A one-dimensional mixture of three Bose gases and two Fermi gases with contact repulsion

Spinless particles fill an infinite line, with ħ = 1, total density 1 and pair potentials λc δ(x − x′). We bound the ground-state energy per particle, E, at λ = 0.02, 0.2, 1 and 2.

Species | Density | Mass | c with A | c with B | c with C | c with D | c with E
A (boson) | 0.2 | 1 | 4 | 1 | 0 | 0 | 0
B (boson) | 0.5 | 1 | 1 | 6 | 3 | 3 | 0
C (boson) | 0.1 | 1.25 | 0 | 3 | 4 | 2 | 2
D (fermion) | 0.1 | 1.25 | 0 | 3 | 2 | – | 4
E (fermion) | 0.1 | 4 | 0 | 0 | 2 | 4 | –

Bounds on E and e(γ) are rounded outwards (lower ones down, upper ones up). Gaps come from the printed numbers.

A Lieb–Liniger gas of density n, inverse mass μ and coupling g has the energy density μn³e(γ)/2, with γ = g/(μn). Here e rises from γ at weak coupling to π²/3, and is enclosed from its integral equation, at the unrounded γ. The lowest state of any symmetry is bosonic, so this is a lower bound for any set of species that share μ and g. Split H into such pieces, where the μ's of those that hold a species add to at most its 1/mass, and the g's of those that hold a pair to at most its λc. The pieces' energies add to a lower bound. Like fermions never meet, so their coupling counts as ∞.

λ | Piece | n | μ | g | γ | e(γ) ≥ | Energy
0.02 | BCD | 0.7 | 0.14 | 0.02 | 0.204 | 0.16764 | 0.004025
0.02 | CDE | 0.3 | 0.046 | 0.02 | 1.45 | 0.84140 | 0.000523
0.02 | AB | 0.7 | 0.22 | 0.02 | 0.130 | 0.11109 | 0.004191
0.02 | BC | 0.6 | 0.42 | 0.04 | 0.159 | 0.13351 | 0.006056
0.02 | BD | 0.6 | 0.22 | 0.04 | 0.303 | 0.23814 | 0.005658
0.02 | DE | 0.2 | 0.07 | 0.06 | 4.29 | 1.6413 | 0.000460
0.02 | A | 0.2 | 0.78 | 0.06 | 0.385 | 0.29289 | 0.000914
0.02 | D | 0.1 | 0.324 | ∞ | ∞ | 3.2898 | 0.000533
0.02 | E | 0.1 | 0.134 | ∞ | ∞ | 3.2898 | 0.000220
So E ≥ 0.02258. Unused coupling: CE 0.02.
0.2 | BCD | 0.7 | 0.39 | 0.4 | 1.47 | 0.8480 | 0.05672
0.2 | AB | 0.7 | 0.19 | 0.2 | 1.50 | 0.8637 | 0.02814
0.2 | BC | 0.6 | 0.15 | 0.2 | 2.22 | 1.124 | 0.01821
0.2 | BD | 0.6 | 0.15 | 0.2 | 2.22 | 1.124 | 0.01821
0.2 | CE | 0.2 | 0.036 | 0.1 | 13.9 | 2.526 | 0.00036
0.2 | DE | 0.2 | 0.214 | 0.8 | 18.7 | 2.690 | 0.00230
0.2 | A | 0.2 | 0.81 | 0.6 | 3.70 | 1.521 | 0.00493
0.2 | B | 0.5 | 0.12 | 0.2 | 3.33 | 1.435 | 0.01076
0.2 | C | 0.1 | 0.224 | 0.1 | 4.46 | 1.675 | 0.00019
0.2 | D | 0.1 | 0.046 | ∞ | ∞ | 3.289 | 0.00008
So E ≥ 0.1399. Unused coupling: CE 0.3.
1 | BCD | 0.7 | 0.47 | 2 | 6.08 | 1.929 | 0.1555
1 | AB | 0.7 | 0.22 | 1 | 6.49 | 1.982 | 0.0748
1 | BC | 0.6 | 0.15 | 1 | 11.1 | 2.383 | 0.0386
1 | BD | 0.6 | 0.14 | 1 | 11.9 | 2.429 | 0.0367
1 | CE | 0.2 | 0.059 | 0.69 | 58.5 | 3.076 | 0.0007
1 | DE | 0.2 | 0.19 | 4 | 105 | 3.168 | 0.0024
1 | A | 0.2 | 0.78 | 3 | 19.2 | 2.705 | 0.0084
1 | B | 0.5 | 0.02 | 1 | 100 | 3.162 | 0.0040
1 | C | 0.1 | 0.121 | 0.31 | 25.6 | 2.833 | 0.0002
1 | E | 0.1 | 0.001 | ∞ | ∞ | 3.289 | 2×10⁻⁶
So E ≥ 0.321. Unused coupling: CE 1.31.
2 | BCD | 0.7 | 0.54 | 4 | 10.6 | 2.350 | 0.2176
2 | AB | 0.7 | 0.26 | 2 | 11.0 | 2.376 | 0.1059
2 | BC | 0.6 | 0.099 | 2 | 33.7 | 2.932 | 0.0313
2 | BD | 0.6 | 0.099 | 2 | 33.7 | 2.932 | 0.0313
2 | CE | 0.2 | 0.093 | 1.7 | 91.4 | 3.150 | 0.0012
2 | DE | 0.2 | 0.157 | 8 | 255 | 3.238 | 0.0020
2 | A | 0.2 | 0.74 | 6 | 40.5 | 2.988 | 0.0088
2 | B | 0.5 | 0.002 | 2 | 2000 | 3.283 | 0.0004
2 | C | 0.1 | 0.068 | 0.3 | 44.1 | 3.011 | 0.0001
2 | D | 0.1 | 0.004 | ∞ | ∞ | 3.289 | 7×10⁻⁶
So E ≥ 0.398. Unused coupling: CE 2.3.

From above, a group of species shares one Lieb–Liniger wavefunction, with μ averaged over its particles and g over its pairs. Groups that overlap are independent, and add the mean field λc n n′ for each two of their species. Separate domains divide the line; n is then the density inside one, and its energy is weighted by its share.

λ | Group | Domain (share) | n | μ | g | γ | e(γ) ≤ | Energy
0.02 | A | 1 (1) | 0.2 | 1 | 0.08 | 0.400 | 0.3030 | 0.001212
0.02 | BC | 1 (1) | 0.6 | 29/30 | 23/225 | 0.176 | 0.1469 | 0.015336
0.02 | D | 1 (1) | 0.1 | 0.8 | ∞ | ∞ | 3.290 | 0.001316
0.02 | E | 1 (1) | 0.1 | 0.25 | ∞ | ∞ | 3.290 | 0.000411
Mean field adds 0.006600, so E ≤ 0.02488.
0.2 | A | 1 (1) | 0.2 | 1 | 0.8 | 4.00 | 1.585 | 0.00634
0.2 | BC | 1 (1) | 0.6 | 29/30 | 46/45 | 1.76 | 0.9648 | 0.10073
0.2 | DE | 1 (1) | 0.2 | 0.525 | ∞ | ∞ | 3.290 | 0.00691
Mean field adds 0.05800, so E ≤ 0.1720.
1 | A | 1 (0.32) | 0.625 | 1 | 4 | 6.40 | 1.972 | 0.0770
1 | C | 1 (0.32) | 5/16 | 0.8 | 4 | 16.0 | 2.609 | 0.0102
1 | D | 1 (0.32) | 5/16 | 0.8 | ∞ | ∞ | 3.290 | 0.0129
1 | B | 2 (0.68) | 25/34 | 1 | 6 | 8.16 | 2.162 | 0.2922
1 | E | 2 (0.68) | 5/34 | 0.25 | ∞ | ∞ | 3.290 | 0.0009
Mean field adds 0.0625, so E ≤ 0.456.
2 | A | 1 (0.34) | 10/17 | 1 | 8 | 13.6 | 2.514 | 0.0870
2 | CD | 1 (0.34) | 10/17 | 0.8 | ∞ | ∞ | 3.290 | 0.0911
2 | B | 2 (0.66) | 25/33 | 1 | 12 | 15.8 | 2.603 | 0.3735
2 | E | 2 (0.66) | 5/33 | 0.25 | ∞ | ∞ | 3.290 | 0.0009
So E ≤ 0.553.

Method | λ = 0.02 | λ = 0.2 | λ = 1 | λ = 2
E ≥, pieces of one species (0.04 s per λ) | 0.01530 | 0.0828 | 0.166 | 0.190
E ≥, pieces of up to two species (0.1 s) | 0.02154 | 0.1308 | 0.287 | 0.344
E ≥, pieces of up to three species (0.1 s) | 0.02258 | 0.1399 | 0.321 | 0.398
E ≥, pieces of up to four species (0.1 s) | 0.02258 | 0.1399 | 0.321 | 0.398
E ≥, pieces of up to five species (0.1 s) | 0.02258 | 0.1399 | 0.321 | 0.398
E ≤, all independent | 0.02491 | 0.1789 | 0.647 | 1.151
E ≤, one group | 1.45577 | 1.4558 | 1.456 | 1.456
E ≤, all apart | 0.08414 | 0.3760 | 0.861 | 1.067
E ≤, best grouping | 0.02488 | 0.1720 | 0.456 | 0.553
best gap/upper bound | 9.2% | 19% | 30% | 28%